Stability against breakup of a negative biexciton with hole mass 1 and electron mass 50

Five point charges move in continuous three-dimensional space, with H = Σ pᵢ²/2mᵢ + Σᵢ<ⱼ qᵢqⱼ/rᵢⱼ and ħ = 1. Particles 1 to 5 have charges −1, −1, −1, +1, +1 and masses 50, 50, 50, 1, 1. E is the bottom of the spectrum, at zero total momentum. No exclusion principle is imposed, as if identical particles were bosons or all had different internal states. Labels such as 14 name groups of particles. Is there a bound state, and by how much?

All bounds are rounded outwards (lower ones down, upper ones up), with T and the required −V rounded up. Percentages come from the printed numbers and, except the first trial function's, are rounded down.

By the HVZ theorem the continuum starts at the lowest breakup into two fragments. A trial energy proves binding only against lower bounds on those. A fragment with no attraction counts as 0, and a pair with attraction −g/r and ν = 1/mᵢ + 1/mⱼ has −g²/(2ν). Triples are bounded below by a verified local energy (Barta) or by their pairs, and quadruples by a splitting into triples or by H₂'s clamped-nuclei curve. Upper bounds come from Gaussians or from their own breakups. Rounded outwards:
14, 15, 24, 25, 34, 35: g = 1, ν = 1.02, energy [−0.49020, −0.49019]
124, 125, 134, 135, 234, 235: [−0.56508, −0.56374], at least 15% below its pair 14
145, 245, 345: [−0.52023, −0.51679], at least 5.4% below its pair 14
1234, 1235: [−0.95723, −0.56374]
1245, 1345, 2345: [−1.11810, −1.09976]

The breakups, up to symmetry, are:
fragments | their charges | energy
1245 + 3 | 0, −1 | [−1.11810, −1.09976]
124 + 35 | −1, 0 | [−1.05528, −1.05393]
1234 + 5 | −2, +1 | [−0.95723, −0.56374]
145 + 23 | +1, −2 | [−0.52023, −0.51679]
123 + 45 | −3, +2 | 0
The lowest is 1245 + 3.

A first trial function is exp(−Σ aᵢⱼrᵢⱼ²), with a₁₄ = a₁₅ = a₂₄ = a₂₅ = a₃₄ = a₃₅ = 0.074 and the rest zero. Its kinetic energy is (3/2)Σaν ≈ (3/2)(6 × 0.074 × 1.02) ≈ 0.679. Each ⟨1/r⟩ is √(8/(πΩ)), where Ω is the pair's resistance in a network of conductances aᵢⱼ: Ω₁₂ = Ω₁₃ = Ω₂₃ = 13.51, Ω₁₄ = Ω₁₅ = Ω₂₄ = Ω₂₅ = Ω₃₄ = Ω₃₅ = 9.009, Ω₄₅ = 9.009. The potential energy is 3 × 0.4342 − 6 × 0.5317 + 0.5317 ≈ −1.356. The total, about −0.677, is 39% short of −1.11810.

Sums of such Gaussians, symmetrized and with every aᵢⱼ locally optimized as a random search adds terms, under a growing cap on their widths, give in ball arithmetic the upper bounds U. Margins are relative, and rounded down.
Gaussians | U | margin below −1.11810 | below −1.09976 (no proof) | seconds
1 | −0.989 | −11.6% | −10.1% | 0.05
4 | −1.144 | 2.31% | 4.02% | 0.2
12 | −1.204 | 7.68% | 9.47% | 1.2
35 | −1.21895 | 9.01% | 10.8% | 3.6
100 | −1.22209 | 9.30% | 11.1% | 13
300 | −1.22262 | 9.34% | 11.1% | 81

U first passes −1.11810 with four Gaussians. The system is bound, by at least 0.104. A separate splitting of H into triples gives E ≥ −2.2152, so the binding energy is at most 1.12.

In the last trial state (⟨1/r⟩ is rounded so as to raise the energy, and ⟨r⟩ is uncertified):
pairs | qᵢqⱼ | ⟨1/r⟩ | ⟨r⟩ | ⟨r⟩ of the pair alone
12, 13, 23 | +1 | 0.51216 | 2.12 | –
14, 15, 24, 25, 34, 35 | −1 | 0.75457 | 1.88 | 1.53
45 | +1 | 0.54573 | 2.31 | –
Its potential energy is thus V ≤ −2.4452, and its kinetic energy is found to be T ≤ 0.98696/m₁ + 0.98696/m₂ + 0.98696/m₃ + 0.58171/m₄ + 0.58171/m₅. For other masses the same state, best dilated, gives E ≤ −V²/(4T). That proves binding if it's below each breakup whose fragments don't have opposite charges, since a 1/r tail binds any that do. For a fragment of three or more, lighter particles keep the lower bound, and ones f times as heavy at worst multiply it by f. For example:
change | T | E ≤ | those breakups ≥ | verdict
m₁ × 0.8 | 1.2276 | −1.2176 | −1.1181 (1 + 2345) | bound
m₁ × 1.25 | 1.2187 | −1.2265 | −1.3977 (1245 + 3) | undecided
m₄ × 0.8 | 1.3681 | −1.0925 | −1.1181 (1 + 2345) | undecided
m₄ × 1.25 | 1.1063 | −1.3511 | −1.3977 (1 + 2345) | undecided
m₁, m₂ and m₃ × 0.8 | 1.2375 | −1.2078 | −1.1181 (1 + 2345) | bound
m₁, m₂ and m₃ × 1.25 | 1.2108 | −1.2345 | −1.3977 (1 + 2345) | undecided
m₄ and m₅ × 0.8 | 1.5135 | −0.9876 | −1.1181 (1 + 2345) | undecided
m₄ and m₅ × 1.25 | 0.98996 | −1.5099 | −1.3977 (1 + 2345) | bound
At the original masses it's enough that −V ≥ 2.3385 > √(4 × 1.2227 × 1.11810). The repulsions add up to at most 2.083 and can only raise thresholds, so they could all be 5.1% stronger.